Weighted cluster bounds for the extended Hubbard model on the pyrochlore lattice at n = 1

Spin-½ electrons move on an infinite three-dimensional lattice with sites A, B, C and D in each cell. Each cell's bonds, with the far end's cell offset in brackets, are A–B, A–C, A–D, B–C, B–D, C–D, B–A(1,0,0), C–A(0,1,0), D–A(0,0,1), B–D(1,0,−1), B–C(1,−1,0), C–D(0,1,−1). Each site has six bonds.

  H = Σ_bonds [−t T_ij + V q_i q_j] + Σ_sites (U/2) q_i²,

with T_ij = Σ_σ (c†_iσ c_jσ + h.c.) and q_i = n_i − 1. Here t = 1, V = 1 and U = 16. There is n = 1 electron per site, and e is the ground-state energy per site. How well do clusters of 2 to 9 sites bound e from below?

Bounds are rounded outwards (lower ones down, upper ones up), and levels are rounded down unless marked “about”. Unless stated otherwise, gaps and percentages come from the printed numbers.

Single bonds. Sharing each site's terms equally among its bonds writes H as a sum of two-site operators h.
  12 per cell: h = −T_12 + q_1 q_2 + (4/3)(q_1² + q_2²). Its covalent and even ionic singlets form [[0, −2], [−2, 5/3]]. With N = 0 to 4 electrons the lowest levels are 11/3, 1/3, −4/3, 1/3 and 11/3.
A bond holds N = 2 on average, and that level lies on the levels' lower convex hull, so e ≥ 3 × [−1.3334] = −4.0002.

Upper bounds come from trial states. Uncorrelated sites, filled at random so as to minimize just the on-site terms, have energy 0. A Hartree–Fock state (local spins up to 0.48, hardly any net spin) gives e ≤ −0.2634. Separate rods holding 17/24 of the bonds, in matrix-product states of bond dimension 50, give e ≤ −0.2431. A gap is the distance from a lower bound to −0.2634, relative to the energy 0.2634 gained over the uncorrelated sites.

Anderson's clusters. Averaging a ground state over the lattice's symmetries keeps its energy and gives equivalent terms equal means. All sites are equivalent. So if a cluster operator h has the same total coefficient, for each type of term, as one cell of H − μ Σ q_i, then 4e = ⟨h⟩, which is at least the lowest level λ of h over all sectors of particle number and Sᶻ. Each bound has its own best μ, and a cluster's means refer to a mixture of the lowest states of h with the right density. The table gives the lower bound on e when each total is shared equally, and when the shares are optimized. Sites are named by position, so B100 is site B of cell (1,0,0).
row | sites | shape | bonds | largest sector | equal weights | optimized | gap | seconds
(a) | A000 B000 C000 | triangle | 3 | 9 | −1.2017 | −1.2017 | 356% | <0.1
(b) | A000 B000 C000 D000 | complete graph | 6 | 36 | −0.7314 | −0.7314 | 178% | <0.1
(c) | A000 B000 C000 D000 A001 | four triangles, one dangling site | 7 | 100 | −0.8163 | −0.6348 | 141% | 0.2
(d) | A001 B001 C001 D001 D010 A011 | five triangles | 9 | 400 | −0.7575 | −0.5501 | 109% | 0.5
(e) | A011 B011 C011 D011 C101 D110 A111 | eight triangles | 12 | 1225 | −0.6099 | −0.4550 | 73% | 0.7
(f) | A011 B011 C011 D011 A012 C101 D110 A111 | eight triangles, one dangling site | 13 | 4900 | −0.6918 | −0.4514 | 71% | 7
(g) | A011 B011 C011 D011 D020 A021 C101 D110 A111 | nine triangles | 15 | 15876 | −0.6473 | −0.4431 | 68% | 30
With equal weights (c), (d), (f) and (g) each lose to some smaller cluster. Optimized, (d) with 6 sites beats every equal-weight row.

Number the sites as listed, from 1. Row (c) has bonds 12 13 14 23 24 34 45. Its optimized weights, at μ = 0.48, round to
  h = −4.18(T_12 + T_13 + T_23)/3 − 6.94(T_14 + T_24 + T_34)/3 − 0.88 T_45 + 10.96(q_1² + q_2² + q_3²)/3 + 20.71 q_4² + 0.33 q_5² − 8.41(q_1 q_2 + q_1 q_3 + q_2 q_3)/3 + 11.43(q_1 q_4 + q_2 q_4 + q_3 q_4)/3 + 8.98 q_4 q_5 − 1.75(q_1 + q_2 + q_3)/3 − 0.3 q_4 + 0.13 q_5.
With 0, 1, 2, … electrons the lowest levels are about 45.92, 4.04, −2.542, −1.52, −2.540, −2.539, −2.538, −0.62, −2.547, 0.86, 42.08. The proved minimum gives e ≥ −2.5473/4 ≥ −0.6369. A separate certificate, not shown, has less rounded coefficients, and its own minimum over all particle numbers gives −0.6348.

Row (d) has bonds 12 13 14 23 24 34 35 36 56. Its optimized weights, at μ = 0.21, round to
  h = −3.05(T_12 + T_14 + T_24)/3 − 6.57(T_13 + T_23 + T_34)/3 − 2.12(T_35 + T_36)/2 − 0.26 T_56 + 8.68(q_1² + q_2² + q_4²)/3 + 21.79 q_3² + 1.53(q_5² + q_6²)/2 − 7.27(q_1 q_2 + q_1 q_4 + q_2 q_4)/3 + 5.18(q_1 q_3 + q_2 q_3 + q_3 q_4)/3 + 14.61(q_3 q_5 + q_3 q_6)/2 − 0.52 q_5 q_6 − 1.26(q_1 + q_2 + q_4)/3 + 0.13 q_3 + 0.29(q_5 + q_6)/2.
The levels are about 44.84, 2.96, −2.208, −1.45, −1.91, −2.201, −2.200, −1.90, −2.196, −1.20, −2.193, 1.06, 43.16. The proved minimum gives e ≥ −2.2083/4 ≥ −0.5521. A separate certificate with less rounded coefficients gives −0.5501.

Row (e) has bonds 12 13 14 23 24 25 26 27 34 56 57 67. In its certificate, at μ = 0.08, h is the sum over rows of the coefficient times the average of the operators.
operators | equal share | mean at equal shares (uncertified) | optimized coefficient, rounded
T_ij, total −12:
  T_12, T_23, T_24, T_25, T_26, T_27 | 1/2 | 0.34 | −8.82
  T_13, T_14, T_34, T_56, T_57, T_67 | 1/2 | 0.41 | −3.18
q_i², total 32:
  q_1², q_3², q_4², q_5², q_6², q_7² | 6/7 | 0.06 | 10.23
  q_2² | 1/7 | 0.11 | 21.77
q_i q_j, total 12:
  q_1 q_2, q_2 q_3, q_2 q_4, q_2 q_5, q_2 q_6, q_2 q_7 | 1/2 | −0.02 | 19.92
  q_1 q_3, q_1 q_4, q_3 q_4, q_5 q_6, q_5 q_7, q_6 q_7 | 1/2 | −0.02 | −7.92
q_i, total −0.32:
  q_1, q_3, q_4, q_5, q_6, q_7 | 6/7 | −0.001 | −0.57
  q_2 | 1/7 | 0.01 | 0.25
The levels are about 44.32, 2.54, −1.817, −1.19, −1.27, −1.31, −1.24, −1.820, −1.47, −0.46, −1.07, −0.38, −1.808, 1.42, 43.68. The proved minimum gives e ≥ −1.8201/4 ≥ −0.4551. A separate certificate with less rounded coefficients gives −0.4550. Equal weights let ⟨T_13⟩ exceed ⟨T_12⟩ by 0.07, and the optimum brings both to about 0.31.

Reweighting (e) gains 0.1549, or 45% of its gap at equal weights. By the unrounded bounds of separate runs, reweighting only q_i² gives 9% of that gain, only T_ij gives 3%, only q_i q_j gives 1% and only q_i gives under 1%. Reweighting all but q_i² gives 5%, all but T_ij gives 49%, all but q_i q_j gives 81% and all but q_i gives over 99%.

The gap 0.1916 of (e) splits among the terms of H by the difference of their uncertified means:
term | coefficient per site | mean in the bound | in the best trial state | part of the gap
T_ij | −3 | 0.3140 | 0.1741 | 0.420
q_i² | 8 | 0.0656 | 0.0345 | −0.249
q_i q_j | 3 | −0.0126 | −0.0056 | 0.021

Result: −0.4431 ≤ e ≤ −0.2634, a gap of 68%. The lower bound comes from row (g), by a separate certificate that is not shown.